The best order of 8 unequal ions in a quartic well

8 classical particles move on the x axis: 3 of kind A (charge q = 1, trap energy 0.25x⁴), 4 of kind B (charge q = 4, trap energy x⁴) and 1 of kind C (charge q = 9, trap energy 2.25x⁴). A pair at distance r adds qq′/r. Find the order in the ground state, and enclose its energy E₀.

Bounds, including the cost of other orders, are rounded outwards (lower ones down, upper ones up), and the closest rival's energy down and its slack up. Percentages come from the printed bounds.

In a fixed order each pair energy is convex in x′ − x, so it lies above its tangent at trial positions, a constant force qq′/r². The particles then decouple. With G the net force on one from the others, minimizing qx⁴/4 − Gx gives E ≥ E_trial − Σ [qx⁴/4 − Gx + ¾(G⁴/q)^(1/3)] for that whole order. Take ABBBBACA at −2.549, −1.976, −1.239, −0.473, 0.326, 0.879, 1.637, 2.473. For each later particle, a row gives the distance, the pair energy and the force on that particle.
A₁ | 0.573, 6.9808, 12.1829 | 1.31, 3.05344, 2.3309 | 2.076, 1.92678, 0.9281 | 2.875, 1.3913, 0.4839 | 3.428, 0.29172, 0.0851 | 4.186, 2.15002, 0.5136 | 5.022, 0.19912, 0.0397
B₂ | 0.737, 21.70963, 29.4568 | 1.503, 10.64538, 7.0828 | 2.302, 6.95048, 3.0193 | 2.855, 1.40105, 0.4907 | 3.613, 9.96402, 2.7578 | 4.449, 0.89908, 0.2021
B₃ | 0.766, 20.88773, 27.2686 | 1.565, 10.22364, 6.5327 | 2.118, 1.88857, 0.8917 | 2.876, 12.51739, 4.3524 | 3.712, 1.07759, 0.2903
B₄ | 0.799, 20.02503, 25.0626 | 1.352, 2.95858, 2.1883 | 2.11, 17.06161, 8.0861 | 2.946, 1.35777, 0.4609
B₅ | 0.553, 7.23327, 13.0801 | 1.311, 27.45995, 20.9458 | 2.147, 1.86306, 0.8678
A₆ | 0.758, 11.87335, 15.6641 | 1.594, 0.62735, 0.3936
C₇ | 0.836, 10.76555, 12.8775
particle | G | qx³ | slack
A₁ | −16.5642 | −16.5619 | 1.4×10⁻⁷
B₂ | −30.8266 | −30.8618 | 1.3×10⁻⁵
B₃ | −7.548 | −7.6081 | 9.8×10⁻⁵
B₄ | −0.5184 | −0.4233 | 0.0016
B₅ | 0.2048 | 0.1386 | 0.0016
A₆ | 0.6782 | 0.6792 | 2.0×10⁻⁷
C₇ | 39.4423 | 39.481 | 1.0×10⁻⁵
A₈ | 15.1319 | 15.1242 | 1.6×10⁻⁶
The rows' pair energies sum to 15.99318 + 51.56964 + 46.59492 + 41.40299 + 36.55628 + 12.5007 + 10.76555, and the trap adds 53.87511. The minimum for ABBBBACA is therefore in [269.2550, 269.2584].

trial for ABBBBACA | lower | upper | gap/E₀
equal spacing 0.7 from −2.55, matched to the equilibrium | 231 | 272 | 15%
equilibrium rounded to 0.1 | 248 | 271 | 8.5%
equilibrium rounded to 0.01 | 269.14 | 269.27 | 0.048%
equilibrium rounded to 0.001 | 269.2550 | 269.2584 | 0.0013%

The closest rival, AACBBBBA, taken at −2.557, −2.195, −1.442, −0.37, 0.449, 1.224, 1.966, 2.541, has the unbalanced forces 0.055, −0.057, −0.028, 0.012, 0.068, −0.079, −0.022, 0.034, so it can't go below its energy less its slack, 269.420 − 0.002 = 269.418. Certifying all 140 orders (up to reflection) at their equilibria, in interval arithmetic, took 0.3 s. The table has the lowest 14 and the highest two.
rank | order | spacings | E, at least
1 | ABBBBACA | 0.57, 0.74, 0.77, 0.80, 0.55, 0.76, 0.84 | 269.2583
2 | AACBBBBA | 0.36, 0.75, 1.07, 0.82, 0.77, 0.74, 0.58 | 269.420
3 | ABBBABCA | 0.57, 0.74, 0.76, 0.54, 0.54, 1.04, 0.84 | 269.441
4 | ABBABBCA | 0.57, 0.73, 0.51, 0.52, 0.80, 1.05, 0.84 | 269.695
5 | AABBBBCA | 0.34, 0.51, 0.74, 0.78, 0.81, 1.06, 0.84 | 269.725
6 | AACABBBB | 0.36, 0.75, 0.77, 0.56, 0.80, 0.76, 0.75 | 269.756
7 | ACABABBB | 0.83, 0.75, 0.54, 0.53, 0.53, 0.75, 0.75 | 269.941
8 | ABABBBCA | 0.57, 0.49, 0.49, 0.77, 0.81, 1.05, 0.84 | 269.981
9 | AACBABBB | 0.36, 0.75, 1.06, 0.54, 0.53, 0.75, 0.75 | 270.016
10 | ACAABBBB | 0.83, 0.73, 0.32, 0.52, 0.78, 0.75, 0.75 | 270.148
11 | ACABBABB | 0.83, 0.75, 0.55, 0.79, 0.51, 0.50, 0.74 | 270.216
12 | AACBBABB | 0.36, 0.75, 1.06, 0.81, 0.52, 0.50, 0.75 | 270.33
13 | ACABBBAB | 0.83, 0.76, 0.55, 0.80, 0.76, 0.49, 0.50 | 270.36
14 | ACBABABB | 0.83, 1.04, 0.53, 0.53, 0.51, 0.50, 0.74 | 270.42
139 | BAABCBAB | 0.49, 0.29, 0.49, 1.07, 1.06, 0.50, 0.51 | 275.56
140 | BAAABCBB | 0.48, 0.28, 0.28, 0.48, 1.08, 1.05, 0.76 | 275.85
The first equilibrium's energy is at most 269.2584. So 269.2583 ≤ E₀ ≤ 269.2584, and the ground state is ABBBBACA. Any inequivalent order costs at least 0.16 more, about 0.059% of E₀.